A correlation in the Ising antiferromagnet in a field on a three-dimensional net with coordination 3 and 5

The infinite net has sites A, B, C and D in each cell (x,y,z). The bonds are A–B, A–B(0,1,0), A–D, A–D(0,−1,0), A–D(0,0,−1), B–C(−1,0,0), C–D, C–D(0,−1,0) and their translates, where a bare letter means cell 0. Each site has a spin + or −, and δᵢⱼ is 1 for equal spins and 0 otherwise, while uᵢ is 1 for + and 0 for −. The Boltzmann weight has a factor (2/3)^δᵢⱼ for each bond and 3^uᵢ for each site. Up to a shift of the energy's zero, that is H = −ΣJσᵢσⱼ − hΣσᵢ with βJ = −0.203 and βh = 0.549. Bound ⟨δᵢⱼ⟩ on sites A and D, averaged over the lattice's symmetries, in any periodic Gibbs state.

Bounds are rounded outwards (lower ones down, upper ones up), and the gaps between them come from the printed numbers.

Averaging over lattice symmetries keeps a state Gibbs. In a Gibbs state any finite set of free sites has Boltzmann probabilities given its boundary (the Dobrushin–Lanford–Ruelle equations), but the boundary's distribution is unknown. So any quantity's average lies between its least and greatest conditional mean, and terms that average to zero by symmetry may be added to it first. The tables give these conditional means, with one boundary state for each distinct row of means, and in each ⟨X⟩ is the wanted average.

Let site 0 = A be free, with the boundary 1 = B, 2 = B(0,1,0), 3 = D, 4 = D(0,−1,0), 5 = D(0,0,−1). Take X = (δ₀₃ + δ₀₄)/2, Y = u₀, V = (u₃ + u₄)/2 and W = u₅. By symmetry ⟨Y⟩ = ⟨V⟩ and ⟨Y⟩ = ⟨W⟩.
boundary | odds +:− | X | Y | V | W | X + (1/7)(Y − V) | X + (3/10)(Y − V) − (1/6)(Y − W)
+++++ | 32:81 | 32/113 | 32/113 | 1 | 1 | 0.181 | 0.188
++++− | 8:9 | 8/17 | 8/17 | 1 | 0 | 0.395 | 0.233
+++−+ | 8:9 | 1/2 | 8/17 | 1/2 | 1 | 0.496 | 0.579
+++−− | 2:1 | 1/2 | 2/3 | 1/2 | 0 | 0.524 | 0.439
++−−+ | 2:1 | 1/3 | 2/3 | 0 | 1 | 0.429 | 0.589
++−−− | 9:2 | 2/11 | 9/11 | 0 | 0 | 0.299 | 0.291
+−+++ | 8:9 | 8/17 | 8/17 | 1 | 1 | 0.395 | 0.400
+−++− | 2:1 | 2/3 | 2/3 | 1 | 0 | 0.619 | 0.456
+−+−+ | 2:1 | 1/2 | 2/3 | 1/2 | 1 | 0.524 | 0.606
+−+−− | 9:2 | 1/2 | 9/11 | 1/2 | 0 | 0.545 | 0.459
+−−−+ | 9:2 | 2/11 | 9/11 | 0 | 1 | 0.299 | 0.458
+−−−− | 81:8 | 8/89 | 81/89 | 0 | 0 | 0.220 | 0.211
−−+++ | 2:1 | 2/3 | 2/3 | 1 | 1 | 0.619 | 0.622
−−++− | 9:2 | 9/11 | 9/11 | 1 | 0 | 0.792 | 69/110
−−+−+ | 9:2 | 1/2 | 9/11 | 1/2 | 1 | 0.545 | 0.626
−−+−− | 81:8 | 1/2 | 81/89 | 1/2 | 0 | 0.559 | 0.471
−−−−+ | 81:8 | 8/89 | 81/89 | 0 | 1 | 0.220 | 0.378
−−−−− | 729:32 | 32/761 | 729/761 | 0 | 0 | 953/5327 | 0.170
X + (1/7)(Y − V) is least at −−−−−, so ⟨X⟩ ≥ 953/5327. X + (3/10)(Y − V) − (1/6)(Y − W) is greatest at −−++−, so ⟨X⟩ ≤ 69/110.

Let sites 0 = A, 1 = B and 2 = B(0,1,0) be free, with the boundary 3 = D, 4 = D(0,−1,0), 5 = D(0,0,−1), 6 = A(0,−1,0), 7 = C(−1,0,0), 8 = A(0,1,0), 9 = C(−1,1,0). Take X = (δ₀₃ + δ₀₄)/2, Y = (u₃ + u₄)/2 and V = u₅. By symmetry ⟨Y⟩ = ⟨V⟩.
boundary | X | Y | V | X − (2/5)(Y − V) | X − (1/10)(Y − V)
+++++++ | 0.442 | 1 | 1 | 0.442 | 0.442
++++++− | 68/167 | 1 | 1 | 0.407 | 0.407
+++++−− | 0.384 | 1 | 1 | 0.384 | 0.384
++++−+− | 72/193 | 1 | 1 | 0.373 | 0.373
++++−−− | 48/137 | 1 | 1 | 0.350 | 0.350
+++−−−− | 0.328 | 1 | 1 | 0.328 | 0.328
++−++++ | 289/451 | 1 | 0 | 0.241 | 0.541
++−+++− | 17/28 | 1 | 0 | 0.207 | 0.507
++−++−− | 374/641 | 1 | 0 | 0.183 | 0.483
++−+−+− | 162/283 | 1 | 0 | 0.172 | 0.472
++−+−−− | 108/197 | 1 | 0 | 0.148 | 0.448
++−−−−− | 0.524 | 1 | 0 | 0.124 | 0.424
+−+++++ | 1/2 | 1/2 | 1 | 0.700 | 11/20
+−−++++ | 1/2 | 1/2 | 0 | 0.300 | 0.450
−−+++++ | 72/361 | 0 | 1 | 0.599 | 0.299
−−++++− | 44/197 | 0 | 1 | 0.623 | 0.323
−−+++−− | 178/739 | 0 | 1 | 0.641 | 0.341
−−++−+− | 242/971 | 0 | 1 | 0.649 | 0.349
−−++−−− | 89/332 | 0 | 1 | 0.668 | 0.368
−−+−−−− | 0.288 | 0 | 1 | 0.688 | 0.388
−−−++++ | 32/321 | 0 | 0 | 32/321 | 0.100
−−−+++− | 0.113 | 0 | 0 | 0.113 | 0.113
−−−++−− | 0.124 | 0 | 0 | 0.124 | 0.124
−−−+−+− | 0.129 | 0 | 0 | 0.129 | 0.129
−−−+−−− | 0.140 | 0 | 0 | 0.140 | 0.140
−−−−−−− | 0.152 | 0 | 0 | 0.152 | 0.152
X − (2/5)(Y − V) is least at −−−++++, so ⟨X⟩ ≥ 32/321. X − (1/10)(Y − V) is greatest at +−+++++, so ⟨X⟩ ≤ 11/20.

Using every such identity gives a linear program for the boundary states' probabilities. Each row below adds one set of free sites, which replaces any that it contains. Gaps are relative to |⟨δᵢⱼ⟩ − 1/2|, the distance from random states, which is 0.069 at the Monte Carlo estimate ⟨δᵢⱼ⟩ ≈ 0.431.
region added | unknowns | ⟨δᵢⱼ⟩ ≥ | ⟨δᵢⱼ⟩ ≤ | gap | time
each single site | 26 | 0.211 | 0.582 | 538% | 0.01 s
C(−1,0,0), B | 27 | 0.223 | 0.574 | 509% | 0.01 s
A, B | 71 | 0.334 | 0.523 | 274% | 0.02 s
D(0,−1,0), A | 207 | 0.368 | 0.486 | 171% | 0.04 s
A, B, B(0,1,0) | 215 | 0.370 | 0.486 | 168% | 0.04 s
C(−1,0,0), A, B | 336 | 0.376 | 0.477 | 146% | 0.1 s
D(0,−1,0), A, B, C | 336 | 0.382 | 0.477 | 138% | 0.1 s
C(−1,0,0), A, B, C(−1,1,0), B(0,1,0) | 280 | 0.382 | 0.476 | 136% | 0.08 s
A, C, D, A(0,1,0), B(0,1,0), C(0,1,0) | 688 | 0.402 | 0.450 | 70% | 0.7 s
D(0,−1,0), C(−1,0,0), A, B, C, C(−1,1,0), B(0,1,0) | 1,568 | 0.405 | 0.449 | 64% | 10 s

In row 8, the range is [0.322, 0.737] from one region and its own symmetries alone, [0.344, 0.524] with identities between single sites and [0.378, 0.477] with those between pairs. The largest shifts, in total variation, that each neighbour alone can cause in a site's distribution sum to as much as 5×10/51 ≈ 0.980, so Dobrushin's criterion proves the Gibbs state unique. With the weight (2/3)^(δᵢⱼ) changed to w^(δᵢⱼ), row 8 gives [0.024, 0.482] at w = 1/3, [0.174, 0.455] at w = 1/2, [0.496, 0.520] at w = 4/5 and [0.547, 0.555] at w = 7/8.